Raising a lower bound a few operators at a time: 4 electrons in 5 orbitals of the cation CB=[NH2+] with its C–B bond stretched to 2.80 Å

The cation CH₅BN⁺ (SMILES CB=[NH2+]), with its C–B bond stretched from 1.48 to 2.80 Å. Its heavy atoms lie in the xy plane. Bond lengths in Å: B–N 1.31. We keep 4 electrons in 5 localized RHF/cc-pVDZ orbitals, and freeze the other 18. Filled in the mean field: 1 = πy(B–N), 2 = σ(C–B). Empty: 3 = σ*(C–B), 4 = pz(B), 5 = π*(B–N).

Let a_p and b_p remove an up and a down electron from orbital p, and E_pq = a_p†a_q + b_p†b_q. Then H = Σ h_pq E_pq + ½ Σ (pq|rs) (E_pq E_rs − δ_qr E_ps) is defined by these rounded integrals, with h_pq = h_qp and (pq|rs) = (qp|rs) = (rs|pq). Any others are set to zero. That can drop small repulsion integrals, apart from their mean field, which we add to h. With that and the rounding, this H is only a model of the active space. Energies are in millihartree.
h11 = −1757, h22 = −1548, h33 = −1097, h44 = −1456, h55 = −1412, h15 = 10, h23 = 179
(11|11) = 569, (11|22) = 257, (11|33) = 181, (11|44) = 349, (11|55) = 418, (22|22) = 439, (22|33) = 361, (22|44) = 390, (22|55) = 368, (33|33) = 531, (33|44) = 261, (33|55) = 248, (44|44) = 483, (44|55) = 420, (55|55) = 462
(12|12) = 7, (13|13) = 2, (14|14) = 6, (15|15) = 95, (23|23) = 103, (24|24) = 57, (25|25) = 49, (34|34) = 16, (35|35) = 15, (45|45) = 21
(11|15) = −107, (11|23) = −60, (22|15) = 57, (22|23) = −61, (33|15) = 33, (33|23) = 88, (44|15) = 42, (44|23) = −104, (55|15) = 15, (55|23) = −96
(12|13) = −3, (12|25) = 17, (12|35) = −9, (13|25) = −8, (13|35) = 5, (14|45) = 9, (15|23) = −19, (24|34) = −30, (25|35) = −26

E₀ is the lowest energy of this finite-basis H for 4 electrons with total spin 0. ⟨H⟩ is linear in the moments γ_pq = ⟨E_pq⟩ and Γ(pq|rs) = ⟨E_pq E_rs⟩ − δ_qr γ_ps, the spin-free one- and two-electron reduced density matrices (RDMs). As H is real, we can take the state to be real, with γ_pq = γ_qp and Γ(pq|rs) = Γ(rs|pq) = Γ(qp|sr). Minimizing ⟨H⟩ over all values of the moments that meet a chosen set of necessary conditions is a semidefinite program, and gives a lower bound (the variational 2-RDM method, or bootstrap).

Our operators are the excitations E_pq, the triplet excitations M_pq = √6 b_p†a_q, the singlet pairs S_pq = b_q a_p + b_p a_q, the triplet pairs T_pq = √6 a_q a_p, the hole pairs S† and T†, and c_p = √2 a_p and c†. The square roots only clear fractions. Averaging a state over all directions of its spin leaves γ and Γ unchanged, so we always do so, for trial states too. Then γ and Γ determine the averages of our operators' products. Normal ordering gives
⟨E_pq†E_rs⟩ = δ_pr γ_qs + Γ(qp|rs)
⟨M_pq†M_rs⟩ = 3δ_pr γ_qs − Γ(qp|rs) − 2Γ(qs|rp)
⟨S_pq†S_rs⟩ = Γ(pr|qs) + Γ(ps|qr)
⟨T_pq†T_rs⟩ = Γ(pr|qs) − Γ(ps|qr)
For holes, add 2δ_pq w_rs + 2δ_rs w_pq − δ_ps w_rq − δ_rq w_ps to each Γ(pq|rs), where w = δ − γ.

The N-representability conditions that we impose are:
- Sum rules, two for the number of electrons and one for the total spin: R = Σ γ_pp − 4, R_pq = Σ_r Γ(pq|rr) − 3γ_pq and V_pq = Σ_r Γ(pr|rq) are zero.
- Box bounds: 0 ≤ γ_pp ≤ 2, 0 ≤ Γ(pp|qq) ≤ 4, and any other γ is within ±1 and Γ within ±2.
- ⟨A†A⟩ ≥ 0 for each single operator A above.
- The square O†O has ⟨O†O⟩ ≥ 0 for every real combination O of the operators in a chosen basis, so that their moment matrix ⟨A†B⟩ is positive semidefinite. It has a block for each type of operator, and the constant 1 counts as type E. Complete blocks give the P (S, T), Q (S†, T†) and G (E, M) conditions.

This H is small enough to diagonalize, so we do that first. To make a trial state, we take the main kets of the exact lowest state, and optimize and round their amplitudes. This trial state, which we don't normalize, gives an upper bound. In its kets, pq creates the singlet pair a_p†b_q† + a_q†b_p†, and pp creates a_p†b_p†.
ψ = 100|11 22⟩ − 17|11 33⟩ − 11|22 55⟩ − 8|11 44⟩ + 6|11 23⟩ − 5|11 55⟩ − 3|12 35⟩ + 3|15 22⟩ + 2|33 55⟩ − |15 33⟩ − |23 55⟩
Its energy is U ≈ −4624.070, and its correlation energy, counted from its first ket, is 36. The orbitals hold 1.97, 1.92, 0.07, 0.01 and 0.03 electrons. By the gap we mean U minus the lower bound, and by a gain or loss a rise or fall of the lower bound. We also solve with complete blocks beforehand, and use that bound and E₀ to judge our progress and decide when to stop.

We start with these operators in the basis:
Complete blocks: S, T†
The bound is then −4755.5.

At each step we look for single operators or small groups that would rule out the current minimizer, and shortlist them, mainly by cheap estimates that use ψ. We try each candidate by solving again, and keep the one that raises the bound most per operator. Those that we show or work through are picked afterwards: the winner, and a sample that favours large gains and violations. Choices are made before rounding, and ties or very near ties are broken arbitrarily. Gains, losses and computed bounds follow from the rounded gaps, so a very small gain or loss shows as zero. Moments, matrix entries, weights and other diagnostics are each rounded from unrounded values, so they can disagree in the last digits, or show as zero when small. Numbers are computed in floating point unless they are called proved. Proved bounds are rounded outwards, and the windows between them come from the printed numbers, as do percentages. By the minimizer we mean the optimal moments, taken near their analytic centre if they aren't unique.

The dual solution is a certificate: it writes ⟨H⟩ as the bound plus nonnegative terms, such as weighted squares. A term's slack is its value in ψ, so the slacks add up to the gap and show where the bound, or ψ, falls short. In a tight certificate, an operator's square can therefore have a large weight only if the operator nearly annihilates ψ. A certificate's split into squares isn't unique, so squares that we quote in different places can come from different splits. If a square averages to −v at the minimizer, forcing it up to zero should raise the bound by about kv²/2, where k is its stiffness. A new operator often gains more than that, since it allows other squares too. One extra solve gives the stiffness of every square: 1/k = gᵀ(∇²Φ)⁻¹g, where g is the gradient of that average with respect to the independent moments, and Φ = −μ Σ log det is the interior-point solver's barrier, summed over the blocks and scalar inequalities, at the central path's point with μ = gap/200.

Step 1. The gap is 131.4. We try 22 candidates, and show 10.
Slack in each block or other part of the certificate, leaving out any that rounds to zero: single operators 9, S 106, T† 16.
Terms with most slack, taking at most one from each block: the square of S25 + 0.54 S12 − 0.08 S35 + 0.06 S13 with weight 103 has 65.
(a) The minimizer has Γ(23|44) = 0.76 (0.00 in ψ; coefficient −208 in ⟨H⟩, counting every term with this moment), Γ(24|43) = −0.76 (0.00 in ψ; coefficient −60 in ⟨H⟩), Γ(22|44) = 0, Γ(24|42) = 0, Γ(33|44) = 0.02 and Γ(34|43) = −0.02. For O = T24 − T34,
⟨O†O⟩ = [Γ(22|44) − Γ(24|42)] + [Γ(33|44) − Γ(34|43)] − 2[Γ(23|44) − Γ(24|43)] = 0.00 + 0.04 − 3.04 = −3.00, against 0 in ψ.
Adding T24 and T34 would give the enlarged matrix the lowest eigenvalue −1.5, whose eigenvector's square has stiffness 10, which suggests a gain of 11. They gain 5.2.
(b) The minimizer has γ15 = −0.21 (0.06 in ψ; coefficient 20 in ⟨H⟩), Γ(11|15) = 0.32 (0.06 in ψ; coefficient −214 in ⟨H⟩), Γ(11|11) = 1.52 (1.97 in ψ), γ11 = 1.76, γ55 = 0.36, Γ(11|55) = 0.27 and Γ(15|51) = −0.14. For O = S11† − S15†,
⟨O†O⟩ = [4 − 4γ11 + 2Γ(11|11)] + [2 − γ11 − γ55 + Γ(11|55) + Γ(15|51)] − 2[2Γ(11|15) − 2γ15] = 0.00 + 0.01 − 2.12 = −2.11, against 0.02 in ψ.
Adding S11† and S15† would give eigenvalue −1.1 and stiffness 210, so we expect 127. They gain 91.6.
Gains from other candidates: E11, E15 and E22 → 57.8; E24 and E34 → 5.1; M12 and M13 → 9.0; M12 and M21 → 0.4; M12 and M52 → 11.6; M12 and M53 → 7.1; M21 and M25 → 24.1; S11† and S22† → 0.4.
We keep S11† and S15†. Since S11† puts an electron into the nearly full πy(B–N), it nearly annihilates ψ, and its square averages to only 0.048 there. The new certificate has S11† in the square of S15† − 0.87 S11†, with weight 87.

Step 2. The gap is 39.8. We try 22 candidates, and show 10.
(a) The minimizer has Γ(23|44) = 0.58 (0.00 in ψ; coefficient −208 in ⟨H⟩), Γ(24|43) = −0.56 (0.00 in ψ; coefficient −60 in ⟨H⟩), Γ(22|44) = 0.01, Γ(24|42) = 0.01, Γ(33|44) = 0.06 and Γ(34|43) = −0.04. For O = T24 − T34,
⟨O†O⟩ = [Γ(22|44) − Γ(24|42)] + [Γ(33|44) − Γ(34|43)] − 2[Γ(23|44) − Γ(24|43)] = 0.00 + 0.10 − 2.28 = −2.18, against 0 in ψ.
Adding T24 and T34 would give eigenvalue −1.1 and stiffness 12, so we expect 7.3. They gain 2.5.
(b) The minimizer has γ15 = −0.06 (0.06 in ψ; coefficient 20 in ⟨H⟩) and Γ(11|11) = 1.79 (1.97 in ψ). For A = S11†, B = S15† and C = S55†,
⟨A†A⟩ = 4 − 4γ11 + 2Γ(11|11) = 0.13
⟨A†B⟩ = −2γ15 + 2Γ(11|15) = 0.11, ⟨B†B⟩ = 2 − γ11 − γ55 + Γ(11|55) + Γ(15|51) = 0.09
⟨A†C⟩ = 2Γ(15|15) = −0.79, ⟨B†C⟩ = −2γ15 + 2Γ(15|55) = 0.17, ⟨C†C⟩ = 4 − 4γ55 + 2Γ(55|55) = 3.80
So O = A − 0.7B + 0.2C has ⟨O†O⟩ = −0.19, against 0.050 in ψ.
Adding S55† would give eigenvalue −0.13 and stiffness 220, so we expect 1.9. It gains 4.2.
(c) The minimizer has Γ(23|55) = −0.51 (0.00 in ψ; coefficient −192 in ⟨H⟩), γ33 = 0.13, γ44 = 0.04, γ55 = 0.10, Γ(23|32) = 0.02, Γ(44|44) = 0.04, Γ(44|55) = 0.01 and Γ(55|55) = 0.10. For O = E23 − 0.8 E44 + 0.6 E55,
⟨O†O⟩ = [γ33 + Γ(23|32)] + 0.64[γ44 + Γ(44|44)] + 0.36[γ55 + Γ(55|55)] − 1.6Γ(23|44) + 1.2Γ(23|55) − 0.96Γ(44|55) = 0.15 + 0.05 + 0.07 − 0.93 − 0.61 − 0.01 = −1.28, against 0.11 in ψ.
Adding E23, E44 and E55 would give eigenvalue −0.64 and stiffness 30, so we expect 6.1. They gain 2.1.
Gains from other candidates: E23, E32 and E44 → 2.4; E23 and E44 → 2.0; E24 and E34 → 2.4; M12 and M21 → 0.5; M24 and M34 → 2.3; S22† → 4.4; S23† → 0.3.
We keep S22†, which puts a singlet pair into σ(C–B). Since S22† puts an electron into the nearly full σ(C–B), it nearly annihilates ψ, and its square averages to only 0.14 there. The new certificate has S22† in the square of S15† + 0.62 S22† − 0.07 S11†, with weight 12, and its cross terms with S22† supply 30 of the coefficient 34 of Γ(12|52) in ⟨H⟩.

Step 3. The gap is 35.4. We try 22 candidates, and show 7.
Terms with most slack: the square of T12† + 0.5 T13† + 0.47 T25† + 0.29 T35† with weight 18 has 10; the square of S55 + 0.88 S33 + 0.87 S44 + 0.47 S22 + … with weight 39 has 7; the square of M21 with weight 18 has 4.1.
The minimizer has Γ(12|12) = −0.09 (0.01 in ψ; coefficient 7 in ⟨H⟩) and Γ(11|11) = 1.82 (1.97 in ψ). For A = S22†, B = S11†, C = S33† and D = S55†,
⟨A†A⟩ = 4 − 4γ22 + 2Γ(22|22) = 0.18
⟨A†B⟩ = 2Γ(12|12) = −0.17, ⟨B†B⟩ = 4 − 4γ11 + 2Γ(11|11) = 0.16
⟨A†C⟩ = 2Γ(23|23) = −0.91, ⟨B†C⟩ = 2Γ(13|13) = 0.06, ⟨C†C⟩ = 4 − 4γ33 + 2Γ(33|33) = 3.70
⟨A†D⟩ = 2Γ(25|25) = −0.27, ⟨B†D⟩ = 2Γ(15|15) = −0.65, ⟨C†D⟩ = 2Γ(35|35) = 0.06, ⟨D†D⟩ = 4 − 4γ55 + 2Γ(55|55) = 3.86
So O = A + 0.8B + 0.2C + 0.2D has ⟨O†O⟩ = −0.34, against 0.047 in ψ.
Adding S33† and S55† would give eigenvalue −0.21 and stiffness 230, so we expect 5.1. They gain 4.5, and separately they gain 1.6 and 2.0.
Other candidates:
add | lowest eigenvector of the enlarged matrix | eigenvalue −v | eigenvector's square in ψ | k | kv²/2 | gain
M12, M21 | 0.7 M12 − 0.7 M21 | −0.26 | 0.19 | 120 | 4.1 | 1.6
S33†, S44†, S55† | 0.8 S22† + 0.5 S11† + 0.2 S15† + 0.2 S33† + … | −0.28 | 0.031 | 240 | 9.4 | 8.0
S55† | 0.7 S11† + 0.6 S22† + 0.2 S55† + 0.1 S15† | −0.12 | 0.068 | 300 | 2.2 | 2.0
T12, T25, T35 | 0.7 T35 + 0.7 T25 + 0.2 T12 | −0.80 | 0.14 | 11 | 3.5 | 2.6
T24, T34 | 0.7 T24 − 0.7 T34 | −0.82 | 0 | 8.2 | 2.8 | 1.5
T25, T35 | 0.7 T25 + 0.7 T35 | −0.66 | 0.048 | 10 | 2.2 | 1.4
We keep S33†, S44† and S55†.

Step 4. The gap is 27.42. We try 22 candidates, and show 8.
The minimizer has Γ(23|44) = 0.18 (0.00 in ψ; coefficient −208 in ⟨H⟩), Γ(24|43) = −0.17 (0.00 in ψ; coefficient −60 in ⟨H⟩), Γ(22|44) = 0.00, Γ(24|42) = 0.00, Γ(33|44) = 0.06 and Γ(34|43) = −0.03. For O = T24 − 0.9 T34,
⟨O†O⟩ = [Γ(22|44) − Γ(24|42)] + 0.81[Γ(33|44) − Γ(34|43)] − 1.8[Γ(23|44) − Γ(24|43)] = 0.00 + 0.07 − 0.63 = −0.56, against 0 in ψ.
Adding T24 and T34 would give eigenvalue −0.31 and stiffness 7.2, so we expect 0.35. They gain 0.55.
Other candidates:
add | eigenvector | −v | in ψ | k | kv²/2 | gain
E15, E23, E32 | 0.8 E15 − 0.4 E32 − 0.4 E23 | −0.32 | 0.20 | 200 | 10 | 6.82
E15, E23, E32, E51 | 0.6 E15 − 0.6 E23 − 0.3 E32 + 0.3 E51 | −0.53 | 0.18 | 110 | 15 | 10.85
E15, E32 | 0.9 E15 − 0.4 E32 | −0.25 | 0.26 | 210 | 6.6 | 5.08
E23, E51 | 0.9 E23 − 0.4 E51 | −0.23 | 0.30 | 190 | 5.0 | 4.08
M22, M23, M32 | 0.8 M22 − 0.6 M23 + 0.2 M32 | −0.24 | 0.010 | 16 | 0.46 | 0.42
S23† | 0.7 S23† + 0.7 S22† + 0.2 S33† + 0.08 S44† + … | −0.24 | 0.025 | 23 | 0.66 | 0.41
T12, T35 | T35 + 0.2 T12 | −0.10 | 0.30 | 170 | 0.85 | 1.40
We keep E15, E23, E32 and E51. To see why E15 and E51 go together, note that E15|22 55⟩ = E51|11 22⟩. These kets have amplitudes −11 and 100 in ψ, so they cancel in E15 + 0.11 E51. Its square averages to 0.0057 in ψ, against 0.029 for E15 alone. The new certificate has E51 in the square of E15 − 0.55 E23 + 0.21 E51 − 0.19 E32, with weight 38, and its cross terms with E51 supply −8.6 of the coefficient −38 of Γ(15|23) in ⟨H⟩.

Step 5. The gap is 16.57. We try 22 candidates, and show 8.
The minimizer has Γ(14|45) = 0.40 (0.00 in ψ; coefficient 18 in ⟨H⟩) and Γ(24|43) = −0.36 (0.00 in ψ; coefficient −60 in ⟨H⟩). For A = M44, B = M15 and C = M23,
⟨A†A⟩ = 3γ44 − 3Γ(44|44) = 0
⟨A†B⟩ = −2Γ(14|45) − Γ(15|44) = −0.40, ⟨B†B⟩ = 3γ55 − 2Γ(11|55) − Γ(15|51) = 0.18
⟨A†C⟩ = −Γ(23|44) − 2Γ(24|43) = 0.35, ⟨B†C⟩ = −2Γ(12|35) − Γ(15|32) = −0.06, ⟨C†C⟩ = 3γ33 − 2Γ(22|33) − Γ(23|32) = 0.26
So O = A + 0.6B − 0.5C has ⟨O†O⟩ = −0.66, against 0.10 in ψ.
Adding M15, M23 and M44 would give eigenvalue −0.41 and stiffness 81, so we expect 6.8. They gain 6.07.
Other candidates:
add | eigenvector | −v | in ψ | k | kv²/2 | gain
E33 | 0.7 E15 − 0.7 E33 + 0.2 E51 − 0.05 E23 + … | −0.45 | 0.086 | 68 | 6.9 | 5.68
E44 | 0.7 E44 + 0.5 E15 − 0.4 E23 + 0.2 E51 + … | −0.67 | 0.068 | 27 | 6.1 | 6.35
M15, M44 | 0.8 M44 + 0.6 M15 | −0.32 | 0.030 | 250 | 13 | 5.72
M23, M44 | 0.8 M44 − 0.6 M23 | −0.24 | 0.056 | 30 | 0.86 | 1.89
S23† | 0.7 S23† + 0.7 S22† + 0.2 S33† + 0.07 S44† + … | −0.15 | 0.018 | 12 | 0.14 | 0.08
T13, T35 | 0.7 T35 + 0.7 T13 | −0.72 | 0.084 | 30 | 7.8 | 4.82
T24, T34 | 0.7 T24 − 0.7 T34 | −0.70 | 0 | 6.3 | 1.5 | 2.11
We keep E44, which counts the electrons in pz(B). The new certificate has E44 in the square of E15 − 0.28 E23 + 0.27 E44 + 0.17 E51 + …, with weight 22, and its cross terms with E44 supply 13 of the coefficient 84 of Γ(15|44) in ⟨H⟩.

Step 6. The gap is 10.22. We try 22 candidates, and show 8.
Terms with most slack: the square of S25 − 0.45 S35 + 0.05 S12 + 0.03 S13 with weight 93 has 2.6; the square of T13† − 0.94 T25† + 0.91 T12† − 0.11 T35† with weight 8.0 has 1.3.
add | eigenvector | −v | in ψ | k | kv²/2 | gain
1 | 0.8 E23 + 0.4 E44 + 0.3 E15 − 0.2 + … | −0.047 | 0.017 | 300 | 0.33 | 0.47
E11, E22 | 0.7 E23 − 0.5 E11 + 0.4 E22 + 0.3 E15 + … | −0.14 | 0.054 | 80 | 0.78 | 1.29
E22 | 0.8 E23 + 0.5 E44 + 0.2 E15 − 0.08 E22 + … | −0.024 | 0.011 | 290 | 0.08 | 0.29
E33 | 0.8 E15 − 0.5 E33 + 0.4 E44 + 0.1 E51 + … | −0.052 | 0.032 | 140 | 0.19 | 0.40
M22, M23 | 0.9 M22 − 0.5 M23 | −0.10 | 0.11 | 52 | 0.26 | 0.41
M22, M23, M32 | 0.8 M22 − 0.6 M23 + 0.2 M32 | −0.25 | 0.009 | 56 | 1.8 | 1.22
S23† | 0.7 S23† + 0.7 S22† + 0.2 S33† + 0.07 S44† + … | −0.22 | 0.019 | 65 | 1.6 | 0.77
T13, T25, T35 | 0.7 T35 − 0.5 T25 + 0.5 T13 | −0.11 | 0.041 | 44 | 0.27 | 0.18
We keep S23†, which puts a singlet pair into σ(C–B) and σ*(C–B). The new certificate has S23† in the square of S22† + 0.18 S33† + 0.17 S15† + 0.04 S23† + …, with weight 57.

Step 7. The gap is 9.45. We try 22 candidates, and show 7.
Gains from some candidates: E33 → 0.29; E55 → 0.03; M21, M25 and M35 → 0.03; M22 and M32 → 0.48; M22, M51 and M55 → 0.59; S12†, S25† and S35† → 0.18; T13, T25 and T35 → 0.04.
A larger group can help where its members can't. So when progress is slow, we may also add many of a block's operators at once, and repeatedly drop those that the certificate needs least. Of the groups along the way that are small enough for one step (never over 14) and keep over 15% of the gain that the pruning starts with, we take the one that gains most per operator. Blocks that are hardly violated or lack fewer than four operators are left out. A dash means that the operators added gain too little to be worth pruning, or that pruning left no such group.
block | lowest eigenvalue if complete | missing operators | gain from all | group left by pruning | its gain | per operator
E | −0.065 | 21 | 2.89 | E11, E22 | 1.74 | 0.87
M | −0.093 | 25 | 2.77 | M15, M22, M24, M32, M33, M34, M42, M43, M55 | 1.83 | 0.20
S† | −0.016 | 8 | 0.20 | – | – | –
T | −0.11 | 10 | 0.45 | – | – | –
We keep E11 and E22.

Step 8. The gap is 7.71. We try 27 candidates, and show 4.
Slack by part: single operators 1.4, E 1.3, S 4.0, S† 0.7, T† 0.3.
Gains from some candidates: E12, E52 and E53 → 0.10; E33 → 0.18; M15, M22 and M51 → 0.25; T12, T13 and T25 → 0.04.
We again try pruning whole blocks.
block | lowest eigenvalue if complete | missing operators | gain from all | group left by pruning | its gain | per operator
E | −0.039 | 19 | 1.15 | 1, E12, E21, E24, E25, E31, E35, E42, E52, E53, E55 | 1.05 | 0.10
M | −0.085 | 25 | 1.89 | M11, M15, M23, M24, M33, M42, M51, M55 | 1.58 | 0.20
S† | −0.0095 | 8 | 0.07 | – | – | –
T | −0.016 | 10 | 0.06 | – | – | –
We keep M11, M15, M23, M24, M33, M42, M51 and M55.

Step 9. The gap is 6.13. We try 18 candidates, and show 4.
Terms with most slack: the square of T13† − 0.53 T25† − 0.07 T35† − 0.03 T12† with weight 17 has 1.5; the square of S35 − 0.72 S25 − 0.12 S12 + 0.04 S13 with weight 51 has 1.1.
The off-diagonal moments that lower the minimizer's energy most, relative to ψ, are Γ(11|15) = 0.089 (0.063 in ψ; coefficient −214 in ⟨H⟩), Γ(15|15) = −0.26 (−0.22 in ψ; coefficient 95 in ⟨H⟩), Γ(11|23) = 0.210 (0.188 in ψ; coefficient −120 in ⟨H⟩) and Γ(15|23) = 0.12 (0.05 in ψ; coefficient −38 in ⟨H⟩).
Gains from some candidates: E12, E52 and E53 → 0.19; M32 → 0.16; M34 → 0.10; T24 and T34 → 0.11.
We again try pruning whole blocks.
block | lowest eigenvalue if complete | missing operators | gain from all | group left by pruning | its gain | per operator
E | −0.032 | 19 | 1.20 | 1, E55 | 0.43 | 0.22
M | −0.075 | 17 | 0.31 | – | – | –
T | −0.018 | 10 | 0.46 | T12, T13, T24, T25, T34 | 0.43 | 0.086
We keep the constant and E55.

Step 10. The gap is 5.70. We try 19 candidates, and show 4.
Slack by part: single operators 0.3, E 1.1, M 0.7, S 1.6, S† 0.5, T† 1.5.
Gains from some candidates: E12, E52 and E53 → 0.35; E12 and E53 → 0.09; E21, E31 and E35 → 0.15; M32 → 0.16.
We again try pruning whole blocks.
block | lowest eigenvalue if complete | missing operators | gain from all | group left by pruning | its gain | per operator
E | −0.031 | 17 | 0.77 | E12, E24, E42, E52, E53 | 0.39 | 0.078
M | −0.067 | 17 | 0.30 | – | – | –
T | −0.024 | 10 | 0.37 | – | – | –
We keep M32, which moves an electron from σ(C–B) to σ*(C–B) and flips its spin.

Step 11. The gap is 5.54. We try 16 candidates, and show 8.
add | eigenvector | −v | in ψ | k | kv²/2 | gain
E12, E52, E53 | 0.8 E12 − 0.6 E53 + 0.07 E52 | −0.033 | 0.013 | 2900 | 1.6 | 1.22
E21, E31, E35 | 0.8 E35 − 0.6 E21 − 0.07 E31 | −0.024 | 0.021 | 2900 | 0.84 | 0.93
E21, E35 | 0.8 E35 − 0.6 E21 | −0.015 | 0.026 | 2700 | 0.30 | 0.50
M22 | 0.8 M22 − 0.6 M15 − 0.1 M33 + 0.07 M51 + … | −0.017 | 0.0066 | 380 | 0.05 | 0.13
M44 | 0.7 M44 + 0.6 M15 + 0.2 M33 − 0.2 M23 + … | −0.013 | 0.0021 | 1100 | 0.09 | 0.13
T12, T13, T25 | 0.8 T25 − 0.5 T13 + 0.06 T12 | −0.023 | 0.063 | 870 | 0.23 | 0.30
T13, T25, T35 | 0.9 T25 − 0.5 T13 − 0.1 T35 | −0.0025 | 0.071 | 620 | <0.01 | 0.00
T24, T34 | 0.9 T34 − 0.4 T24 | −0.00094 | 0 | 1500 | <0.01 | 0.00
We keep E12, E52 and E53.

Step 12. The gap is 4.32. We try 14 candidates.
Off the diagonal, the energy is lowered most by Γ(11|15) = 0.083 (0.063 in ψ; coefficient −214 in ⟨H⟩), Γ(15|23) = 0.12 (0.05 in ψ; coefficient −38 in ⟨H⟩), Γ(25|25) = −0.14 (−0.09 in ψ; coefficient 49 in ⟨H⟩) and Γ(15|15) = −0.237 (−0.216 in ψ; coefficient 95 in ⟨H⟩).
As a check, we then solve for each operator not yet in block E, with these gains: E13 → 0.02; E14 → 0.00; E21 → 0.03; E24 → 0.00; E25 → 0.01; E31 → 0.00; E33 → 0.00; E34 → 0.00; E35 → 0.07; E41 → 0.00; E42 → 0.00; E43 → 0.00; E45 → 0.00; E54 → 0.00.
And for each not yet in block M: M12 → 0.00; M13 → 0.00; M14 → 0.00; M21 → 0.00; M22 → 0.36; M25 → 0.00; M31 → 0.00; M34 → 0.01; M35 → 0.00; M41 → 0.00; M43 → 0.01; M44 → 0.36; M45 → 0.00; M52 → 0.00; M53 → 0.00; M54 → 0.00.
The best of these is also the best of our candidates. We keep M22, which flips the spin in σ(C–B). Note that M22|11 23⟩ = −M32|11 22⟩. These kets have amplitudes 6 and 100 in ψ, so they cancel in M22 + 0.06 M32. Its square averages to 0.010 in ψ, against 0.031 for M22 alone. The new certificate has M22 in the square of M22 + 0.8 M11 + 0.59 M33 − 0.05 M15 + 0.04 M32 + 0.016 M51 + …, with weight 51, and its cross terms with M22 supply 7.5 of the coefficient 34 of Γ(12|25) in ⟨H⟩.

Step 13. The gap is 3.96. We try 14 candidates, and show 7.
Gains from some candidates: E13 → 0.05; E13 and E21 → 0.11; E21 and E35 → 0.12; E13, E21 and E35 → 0.18; E35 → 0.03; M34 → 0.01; T15 and T23 → 0.02.
We again try pruning whole blocks.
block | lowest eigenvalue if complete | missing operators | gain from all | group left by pruning | its gain | per operator
E | −0.0078 | 14 | 0.32 | E13, E21, E24, E33, E34, E35, E42, E43 | 0.28 | 0.035
M | −0.023 | 15 | 0.20 | M34, M43 | 0.10 | 0.050
T | −0.018 | 10 | 0.02 | – | – | –
We keep E21 and E35.

Step 14. The gap is 3.84. We try 9 candidates, and show 5.
Terms with most slack: the square of E15 − 0.85 E11 − 0.56 E55 + 1.37 + … with weight 85 has 1.0; the square of S22† + 0.25 S23† + 0.19 S11† + 0.18 S33† + … with weight 52 has 0.43.
(a) The minimizer has Γ(24|24) = −0.173 (−0.150 in ψ; coefficient 57 in ⟨H⟩) and Γ(22|44) = 0.0020 (0.0000 in ψ). For A = M24, B = M34 and C = M42,
⟨A†A⟩ = 3γ44 − 2Γ(22|44) − Γ(24|42) = 0.04703
⟨A†B⟩ = −2Γ(23|44) − Γ(24|43) = −0.0015, ⟨B†B⟩ = 3γ44 − 2Γ(33|44) − Γ(34|43) = 0.029
⟨A†C⟩ = −3Γ(24|24) = 0.5190, ⟨B†C⟩ = −3Γ(24|34) = 0.034, ⟨C†C⟩ = 3γ22 − 2Γ(22|44) − Γ(24|42) = 5.73
So O = A + 0.2B − 0.09C has ⟨O†O⟩ = −0.00064, against 0.0019 in ψ.
Adding M34 would give eigenvalue −0.00070 and stiffness 18000, so we expect less than 0.01. It gains 0.02.
(b) The minimizer has Γ(13|52) = −0.012 (−0.003 in ψ; coefficient −16 in ⟨H⟩), Γ(12|53) = 0.014 (0.006 in ψ; coefficient −18 in ⟨H⟩), Γ(11|55) = 0.010, Γ(15|51) = 0, Γ(22|33) = 0.008 and Γ(23|32) = 0.008. For O = T23 − 0.8 T15,
⟨O†O⟩ = [Γ(22|33) − Γ(23|32)] + 0.64[Γ(11|55) − Γ(15|51)] − 1.6[Γ(12|53) − Γ(13|52)] = 0.000 + 0.006 − 0.042 = −0.036, against 0.0038 in ψ.
Adding T15 and T23 would give eigenvalue −0.022 and stiffness 2700, so we expect 0.65. They gain 0.60.
Gains from other candidates: E13 → 0.06; E25 and E31 → 0.07; E31 → 0.04.
We keep T15 and T23.

With 33 operators added, the bound is −4627.31 and the gap is 3.24. We stop here, because little is left to gain in this way.

To judge what completing one block would gain, we can add up kv²/2 over the negative eigenvectors that it would have at the last minimizer:
block | lowest eigenvalue | Σ kv²/2 | gain
E | −0.0057 | 0.08 | 0.27
M | −0.010 | 0.12 | 0.12
S† | 0 | 0 | 0.00
T | 0 | 0 | 0.00
Completing every block, which gives all of P, Q and G, would leave a gap of 2.893. Adding the T1 and T2 conditions as well, ⟨O†O + OO†⟩ ≥ 0 for every cubic O, would leave 0.373.

To see which of the first 13 choices still matter, we take each out of the final basis in turn:
operators | gain when added | loss if removed now
S11†, S15† | 91.6 | 3.26
S22† | 4.4 | 3.42
S33†, S44†, S55† | 8.0 | 4.23
E15, E23, E32, E51 | 10.85 | 19.40
E44 | 6.35 | 0.08
S23† | 0.77 | 0.17
E11, E22 | 1.74 | 3.71
M11, M15, M23, M24, M33, M42, M51, M55 | 1.58 | 3.77
1, E55 | 0.43 | 0.74
M32 | 0.16 | 1.41
E12, E52, E53 | 1.22 | 1.62
M22 | 0.36 | 0.30
E21, E35 | 0.12 | 0.70

Call an orbital full if it holds over 1.5 electrons in ψ, empty if under 0.5, and otherwise half-full. This is what the bound loses when a whole class of operators is taken out of the basis, leaving aside the constant and any linear operators:
block | takes electrons from | puts them into | operators | loss
E | full | full | 4 | 4.48
E | empty | full | 2 | 19.38
E | full | empty | 3 | 16.51
E | empty | empty | 4 | 2.80
M | full | full | 2 | 1.03
M | empty | full | 3 | 2.19
M | full | empty | 3 | 2.64
M | empty | empty | 2 | 1.22
S | full, full | – | 3 | 13.06
S | empty, full | – | 6 | 25.03
S | empty, empty | – | 6 | 42.5
S† | – | full, full | 2 | 4.80
S† | – | empty, full | 2 | 1.99
S† | – | empty, empty | 3 | 4.23
T | empty, full | – | 2 | 0.60
T† | – | full, full | 1 | 0.00
T† | – | empty, full | 6 | 0.00
T† | – | empty, empty | 3 | 0.00

For a proof in whole numbers, we take the conditions that we chose, and leave out operators or split blocks wherever that loses little. We then search for whole numbers near their sum-of-squares certificate for 20⟨H⟩, by lattice reduction and simulated annealing, having found nothing good enough for 10⟨H⟩. Each Gram matrix Z below is given by its lower triangle. It is positive semidefinite, since in Gaussian elimination no pivot is negative, and a zero pivot has only zeros beside it, and so Σ Z_AB ⟨A†B⟩ ≥ 0.

1: 3587
E15: 1855 1990
E11: −2099 −1287 1271
E55: −1610 −715 916 743
E23: −98 −539 170 −40 408
E44: −261 120 104 147 −116 98
E22: 243 322 −185 −82 −127 30 60
E51: 235 269 −167 −87 −83 20 45 37
E32: −110 −194 94 29 95 −27 −38 −28 26
Pivots: 3587, 1031, 3.3, 4.0, 49, 15, 0.03, 0.07, 0

E12: 514
E53: −394 306
E35: 375 −290 292
E21: −212 163 −160 90
E52: 44 −34 32 −18 4
Pivots: 514, 4.0, 17, 1.0, 0.20

M55: 1793
M22: 585 928
M11: 887 795 821
M33: 993 535 654 626
M15: 75 −57 61 64 274
M23: −70 −32 −91 −71 −184 143
M32: −16 28 24 6 31 −27 7
M51: −49 14 −13 −24 −39 26 −3 7
Pivots: 1793, 737, 35, 6.5, 78, 11, 0.03, 0.006

M24: 529
M42: −46 4
Pivots: 529, 0

S33: 2063
S23: 1601 2054
S55: 207 −294 1525
S44: 67 −320 98 1210
S15: 19 −479 203 84 343
S22: 268 90 167 144 57 64
S11: 0 −35 171 13 10 15 20
Pivots: 2063, 812, 1250, 1026, 16, 0.08, 0.009

S35: 718
S25: −464 303
S12: −46 30 3
Pivots: 718, 3.1, 0.03

S24: 1414
S34: −406 118
Pivots: 1414, 1.4

S11†: 1131
S22†: 126 878
S15†: −721 122 563
S23†: 5 239 40 82
S33†: 10 159 31 44 29
S55†: 111 78 −53 18 13 16
S44†: 17 72 6 20 13 7 6
Pivots: 1131, 864, 56, 13, 0.04, 0.02, 0.007

T23: 1015
T15: −279 78
Pivots: 1015, 1.3

Sum rules: −19858 R + 3293 R11 + 1400 R15 + 3804 R22 − 3062 R23 + 1635 R33 + 3467 R44 + 4587 R55 + 1287 V11 + 360 V15 + 1426 V22 − 388 V23 + 1369 V33 − 1167 V44 + 1587 V55
Subtract the averages of all these from 20⟨H⟩. For example, these coefficients of 20⟨H⟩ split as follows:
γ23: 7160 = −738 (E) − 156 (M) − 1132 (S†) + 9186 (sum rules)
Γ(11|15): −4280 = −2908 (E) − 288 (M) + 40 (S) − 2884 (S†) + 1760 (sum rules)
Γ(11|23): −2400 = 528 (E) + 134 (M) − 3062 (sum rules)
Γ(12|21): 140 = 604 (E) − 3180 (M) + 3 (S) + 2713 (sum rules)
Γ(15|15): 1900 = 538 (E) + 234 (M) + 684 (S) + 444 (S†)
Γ(15|22): 2280 = 734 (E) + 86 (M) + 60 (S) + 1400 (sum rules)
Γ(22|23): −2440 = −330 (E) + 24 (M) + 360 (S) + 956 (S†) − 3450 (sum rules)
Γ(23|23): 2060 = 190 (E) + 162 (M) + 1072 (S) + 636 (S†)
Γ(24|24): 1140 = 276 (M) + 576 (S) + 288 (S†)
Γ(25|25): 980 = 668 (S) + 312 (S†)
The remainder is −92549 − 3γ22 + 12Γ(11|44) + 121Γ(22|44) + 6Γ(33|55) + 52Γ(44|55), which by the box bounds is at least −92555.
So E₀ ≥ −92555/20. The computed bound was −4627.31, so this shorter proof gives up 0.44.

With the trial state, we have proved −4627.75 ≤ E₀ ≤ −4624.06, a window of 3.69, or 10% of ψ's correlation energy. Our earlier diagonalization gave E₀ ≈ −4624.44, so the lower bound is off by 3.31 and the upper by 0.38.